Barta and Temple with polynomials for a Coulomb-plus-quadratic potential in a ball

(a) A particle in the unit ball, with ψ = 0 on the boundary, has H = −∇² + V with V = 2r² − 1/r (ħ²/2m = 1). E₀ is its lowest energy. Enclose E₀.
(b) As in (a), with V = 2r² − 2/r.

Bounds are rounded outwards (lower ones down, upper ones up), the second level without V is rounded down, and energy variances are rounded up. Gaps and percentages come from the rounded numbers as printed.

(a) The ground state has no node, so work among radial states. Here ∇²ψ = ψ″ + 2ψ′/r, with weight r².

If ψ > 0 inside, Barta's inequality gives E₀ ≥ inf U, where U = Hψ/ψ.

For ψ = (1 − r)(1 − r/3) = 1 − 4r/3 + r²/3, Hψ = 5/(3r) − 2/3 − r/3 + 2r² − 8r³/3 + 2r⁴/3, and
  r(3 − r)(1 − r)(U − 25/4) = 5 − 83r/4 + 24r² − r³/4 − 8r⁴ + 2r⁵ = (r − 1/2)²[2r(r − 3/2)² + (75/4 − 45r/4)] + (5/16)(1 − r) ≥ 0
so E₀ ≥ 25/4 = 6.25.

For ψ = (1 − r)(1 + r/4 − r²/2) = 1 − 3r/4 − 3r²/4 + r³/2, Hψ = 1/(2r) + 21/4 − 21r/4 + 3r²/2 − 3r³/2 − 3r⁴/2 + r⁵, and
  r(4 + r − 2r²)(U − 22/3) = 2 − 19r/3 − 16r²/3 + 68r³/3 + 2r⁴ − 4r⁵ = (r − 1/3)²[r(1 − r)(14/3 + 4r) + 18r + 67/84] + (6845/756)(r − 17/37)² ≥ 0
so E₀ ≥ 22/3 > 7.3333.

Without V the second level of this sector is 4π² > 39. As for hydrogen, −(1/10)∇² − 1/r ≥ −(1/2)²/(1/10) = −5/2, which leaves 9/10 of the kinetic energy. As
  V + 1/r = 2r² ≥ 0
H's second level is E₁ ≥ 351/10 − 5/2 > 32 = ρ. If E₁ ≥ ρ, then (H − E₀)(H − ρ) ≥ 0, so a state of mean energy η < ρ and variance σ² gives Temple's bounds η − σ²/(ρ − η) ≤ E₀ ≤ η.

For ψ = 1 − 2r/5 − 7r²/5 + 4r³/5, (H − 8)ψ = −1/(5r) + 4/5 − 5r + 62r²/5 − 36r³/5 − 14r⁴/5 + 8r⁵/5. Averaging over the normalized measure, ⟨rⁿ⟩ = 3/(n + 3). Then
  ‖ψ‖² = ⟨1 − 4r/5 − 66r²/25 + 68r³/25 + 33r⁴/25 − 56r⁵/25 + 16r⁶/25⟩ = 1 − 3/5 − 198/125 + 34/25 + 99/175 − 21/25 + 16/75 = 302/2625
  (ψ, (H − 8)ψ) = ⟨−1/(5r) + 22/25 − 126r/25 + 328r²/25 − 113r³/25 − 532r⁴/25 + 568r⁵/25 − 62r⁶/25 − 112r⁷/25 + 32r⁸/25⟩ = −3/10 + 22/25 − 189/50 + 984/125 − 113/50 − 228/25 + 213/25 − 62/75 − 168/125 + 96/275 = −79/8250
  ‖(H − 8)ψ‖² = ⟨1/(25r²) − 8/(25r) + 66/25 − 324r/25 + 1193r²/25 − 672r³/5 + 5516r⁴/25 − 148r⁵ − 168r⁶/5 + 80r⁷ − 76r⁸/5 − 224r⁹/25 + 64r¹⁰/25⟩ = 3/25 − 12/25 + 66/25 − 243/25 + 3579/125 − 336/5 + 2364/25 − 111/2 − 56/5 + 24 − 228/55 − 56/25 + 192/325 = 2049/35750
so η = 8 + (−79/8250)/(302/2625) = 52599/6644 and σ² = (2049/35750)/(302/2625) − (553/6644)² < 0.492. Thus E₀ ≥ 52599/6644 − 0.492/(32 − 52599/6644) > 7.8963.

So 7.8963 ≤ E₀ ≤ 7.9168, a gap of 0.21% of the kinetic energy (9.96). Numerically (uncertified) E₀ ≈ 7.90656. On the same scale the lower bounds 6.2500, 7.3333 and 7.8963 miss it by 17%, 5.8% and 0.10%, and the upper by 0.10%.

(b) For ψ = (1 − r)(1 − r/2) = 1 − 3r/2 + r²/2, Hψ = 1/r − r + 2r² − 3r³ + r⁴, and
  r(2 − r)(U − 35/8) = 2 − 27r/4 + 35r²/8 + 4r³ − 2r⁴ = (r − 1/2)²[2r(1 − r) + 13/2] + (3/8)(1 − r)² ≥ 0
so E₀ ≥ 35/8 = 4.375.

For ψ = (1 − r)(1 − r/8 − r²/4) = 1 − 9r/8 − r²/8 + r³/4, Hψ = 1/(4r) + 3 − 11r/4 + 3r²/2 − 9r³/4 − r⁴/4 + r⁵/2, and
  r(8 − r − 2r²)(U − 14/3) = 2 − 34r/3 + 26r²/3 + 76r³/3 − 2r⁴ − 4r⁵ = (r − 1/3)²[r(1 − r)(26/3 + 4r) + 14r + 91/12] + (1805/108)(r − 5/19)² ≥ 0
so E₀ ≥ 14/3 > 4.666.

As for hydrogen, −(1/5)∇² − 2/r ≥ −1²/(1/5) = −5, which leaves 4/5 of the kinetic energy. As
  V + 2/r = 2r² ≥ 0
H's second level is E₁ ≥ 156/5 − 5 > 26 = ρ.

For ψ = 1 − r − r²/3 + r³/3, (H − 5)ψ = −1 + 5r/3 + 3r² − 11r³/3 − 2r⁴/3 + 2r⁵/3. Averaging over the normalized measure, ⟨rⁿ⟩ = 3/(n + 3). Then
  ‖ψ‖² = ⟨1 − 2r + r²/3 + 4r³/3 − 5r⁴/9 − 2r⁵/9 + r⁶/9⟩ = 1 − 3/2 + 1/5 + 2/3 − 5/21 − 1/12 + 1/27 = 311/3780
  (ψ, (H − 5)ψ) = ⟨−1 + 8r/3 + 5r²/3 − 68r³/9 + 23r⁴/9 + 32r⁵/9 − 5r⁶/3 − 4r⁷/9 + 2r⁸/9⟩ = −1 + 2 + 1 − 34/9 + 23/21 + 4/3 − 5/9 − 2/15 + 2/33 = 26/1155
  ‖(H − 5)ψ‖² = ⟨1 − 10r/3 − 29r²/9 + 52r³/3 − 17r⁴/9 − 230r⁵/9 + 35r⁶/3 + 80r⁷/9 − 40r⁸/9 − 8r⁹/9 + 4r¹⁰/9⟩ = 1 − 5/2 − 29/15 + 26/3 − 17/21 − 115/12 + 35/9 + 8/3 − 40/33 − 2/9 + 4/39 = 3859/60060
so η = 5 + (26/1155)/(311/3780) = 18041/3421 and σ² = (3859/60060)/(311/3780) − (936/3421)² < 0.707. Thus E₀ ≥ 18041/3421 − 0.707/(26 − 18041/3421) > 5.239.

So 5.239 ≤ E₀ ≤ 5.274, a gap of 0.34% of the kinetic energy (10.2). Numerically (uncertified) E₀ ≈ 5.2498. On the same scale the lower bounds 4.375, 4.666 and 5.239 miss it by 8.6%, 5.7% and 0.11%, and the upper by 0.24%.